One qubit and one mode with tilted coupling

With Pauli matrices X, Y, Z and an untruncated oscillator a, in units of a's quantum,
H = 1.5Z + a†a + (0.5X + 0.25Z)(a + a†).
Bound the ground energy E from below, by sums of squares and by constraints on the ground state's moments.

Bounds are rounded outwards (lower ones down, upper ones up). Gaps and percentages come from the printed numbers, unless stated otherwise.

H is real. A Ritz state with up to 8 quanta gives E ≤ −1.63850362, which is S ≈ 0.139 below the uncoupled level at −1.500. Dropping the square A†A with A = 0.5X + 0.25Z + a leaves −0.3125 + 1.5Z, so E ≥ −1.8125, a gap of 1.3 S.

Any other squares A†A may be dropped too, if what remains acts on the qubit alone. Letting A combine a, a† and qubit operators of the same symmetry gives −1.6430, closing 97% of that gap. Further terms in A, the best pair first, with the runners-up in brackets:
Xa and Xa†: −1.638580, 99.96% closed (in their place, the pair with Za would reach about −1.641298 and that with iYa −1.642923).

Pruned and rounded, such a certificate is H = R + Σ Qᵢⱼvᵢ†vⱼ, with Q positive semidefinite and given by its lower triangle:
v = (X, iY, Z, a, a†),
Q = [0.808; −0.75, 0.72; 0.044, 0, 0.075; 0.331, −0.169, 0.261, 0.958; 0.169, −0.169, −0.011, 0, 0.042].
Expanding reproduces H's terms with oscillators, here up to adjoints:
Xa: 0.331 + 0.169 = 0.5
Za: 0.261 − 0.011 = 0.25
a†a: 0.958 + 0.042 = 1
iYa: 0.169 − 0.169 = 0
What remains is R = −1.645, so E ≥ −1.645. This short version closes 96% of the first gap.

Allowing every A that is linear in the oscillator is the same as minimizing ⟨H⟩ over moments of degree 2 with all ⟨A†A⟩ ≥ 0, and gives −1.638577. An eigenstate also has ⟨[H, O]⟩ = 0, which that optimum violates. For example, with shares from unrounded bounds:
[H, Za] = −0.25 − 0.5iY − Za − i(Ya² + Ya†a) has the mean 0.0015. Imposed alone, it closes 2.4% of what is left.
[H, iYa] = 0.25X − 0.5Z + 3Xa − iYa + 0.5(Xa² + Xa†a) − Za² − Za†a has the mean 0.0015. Imposed alone, it closes under 1% of what is left.
A ground state has ⟨O†[H, O]⟩ ≥ 0 as well, since O cannot lower its energy. One case limits the fourth moment:
O = a²: ⟨Xa†²a + 0.5Za†²a + 2a†²a²⟩ ≤ 0.

In the table O runs over the products whose commutator fits the degree, and ⟨Oᵢ†[H, Oⱼ]⟩ is a positive matrix.
constraints | moments | lower bound | gap/S | time
degree 2: squares | 13 | −1.638577 | 5.3e-4 | 9 ms
and [H, O] | 13 | −1.638544 | 2.9e-4 | 9 ms
and O†[H, O] | 13 | −1.638544 | 2.9e-4 | 10 ms
degree 4: squares alone | 32 | −1.638577 | 5.3e-4 | 20 ms
and O†[H, O] for O = a² | 32 | −1.6385057 | 1.5e-5 | 20 ms
and [H, O] | 32 | −1.6385049 | 9.2e-6 | 20 ms
and O†[H, O] | 32 | −1.63850363* | 7.2e-8 | 20 ms
*Proved, but the solver was too inaccurate to tell whether these constraints give more.
Squares of degree 4 alone gain nothing, as their quartic terms cannot cancel. The solver's residuals are bounded with the ground state's ‖aᵏψ‖ ≤ 0.75ᵏ, which follows from taking those powers for O. Maximizing ⟨H⟩ under the last row's constraints gives E ≤ −1.6385036 with no trial state.

With ⟨H⟩ held below the Ritz bound, the sixth row encloses these moments of the equal mixture of ground states:
moment | first row's optimum (uncertified) | proved
⟨Z⟩ | −0.963 | [−0.9636, −0.9635]
⟨Xa⟩ | −0.162 | [−0.1619, −0.1618]
⟨Za⟩ | −0.289 | [−0.2891, −0.2889]
⟨a²⟩ | 0.153 | [0.1531, 0.1532]
⟨a†a⟩ | 0.113 | [0.1131, 0.1132]